Torsional levels of 3,4-difluorophenol

Let φ be the C(on the substituted side)–C–O–H dihedral angle of 3,4-difluorophenol (SMILES Oc1ccc(F)c(F)c1). In cm⁻¹, on 2π-periodic functions,

H = −F d²/dφ² + V, F = 21, V = 553 + 21 cos φ − 550 cos 2φ + 7 cos 3φ + 25 cos 4φ.

V was fitted to MP2/def2-TZVP energies along a relaxed scan (rms error under 0.5 cm⁻¹ before rounding), and F to the inverse reduced moment of inertia; the rounded numbers define H. Let E₀ < E₁ < … be the levels whose states are even in φ. Bound the ground level E₀ and the spacings above it, and find what they prove about the shape of 3,4-difluorophenol. All claims are about this model, not about experiment.

Bounds, including derived ones, the tabulated min U and any figure marked "at least", are rounded outwards (lower ones down, upper ones up). Percentages come from the printed numbers.

Between 0° and 180°, V peaks at 90° (1128.0). The well at 0° has V = 56.00 and V″ = 1716.0, so its harmonic quantum is √(2·21·1716.0) = 268.46 and its harmonic ground level 190.23. The well at 180° has V = 0.00 and V″ = 1884.0, so its harmonic quantum is √(2·21·1884.0) = 281.30 and its harmonic ground level 140.65.

For any S(φ), Barta's inequality with exp S gives E₀ ≥ min U, where U = V − 21(S″ + S′²). A cosine series S makes U a polynomial in cos φ, whose minimum is checked by Sturm's theorem.

S = −1.3 cos φ gives U ≈ 535 − 6 cos φ − 532 cos 2φ + 7 cos 3φ + 25 cos 4φ, with the minima 29 at 0° and 27 at 180°.

S = −1.4 cos φ + 1.23 cos 2φ gives a U with the minima 129.92 at 0° and 128.57 at 165°.

S = −3.718 cos φ + 1.30466 cos 2φ + 0.26497 cos 3φ gives a U with the minima 137.593 at 0°, 137.593 at 153° and 137.590 at 180°.

cosines in S | best min U found | distance to the upper bound 137.987796, relative to the zero-point energy 138 | time
1 | 27.3 | 80% | 60 ms
2 | 128.5 | 6.9% | 80 ms
3 | 137.59 | 0.29% | 100 ms
4 | 137.955 | 0.024% | 200 ms
6 | 137.9856 | 0.0016% | 500 ms
8 | 137.98765 | 0.00011% | 1.2 s

Excited levels need another argument. Keep cos mφ for m ≤ M. Within the omitted waves H ≥ 21m², and only the first 4 of them couple back, so a finite matrix bounds every level from below. That floor passes E₁ only from m ≈ √(188.2/21) = 3.0. The upper ends are Ritz values, and the results after this table use M = 14. Rows that would repeat the one above are left out.

M | E₀ | E₁ | time
4 | [122, 147] | [176, 197] | 6 ms
6 | [137.71, 138.42] | [187.93, 188.46] | 6 ms
8 | [137.9854, 137.9944] | [188.1491, 188.1542] | 7 ms
10 | [137.987788, 137.987825] | [188.150536, 188.150547] | 8 ms
12 | [137.987795, 137.987796] | [188.150538, 188.150539] | 8 ms

In this table Barta's bound with 4 cosines is passed at M = 8. The lowest harmonic level, 140.65, is too high by at least 2.6.

With E₁ in [188.150538, 188.150539], the spacing E₁ − E₀ is 50.162 to 50.163. The same truncation works in the other sector, where the bounds are subtracted before rounding. Among sin mφ, the lowest level is 269.29 to 269.30 above E₀. E₀ is about 990.0 below the lowest peak, at 90°.

Which levels belong to the well at 0°? A Ritz vector's residual, over the certified distance to the neighbouring levels, bounds the error in any probability (Davis–Kahan), here by 2×10⁻⁵. The weights from 0° to 90°, with its symmetric images, are:

level | energy | weight
E₀ | [137.987795, 137.987796] | ≤ 0.001
E₁ | [188.150538, 188.150539] | ≥ 0.999

So E₁ is the first of these levels to lie mostly in that range, and it is below the well's rim, 1128.0. That conformer of 3,4-difluorophenol is 50.162 to 50.163 cm⁻¹ above the ground level. Against the well at 180°, the minima alone would say 56.00, and the harmonic levels 49.58.

Gaps and ratios use the printed bounds unless stated. Intermediate decimals and uncertified values are each rounded from full precision.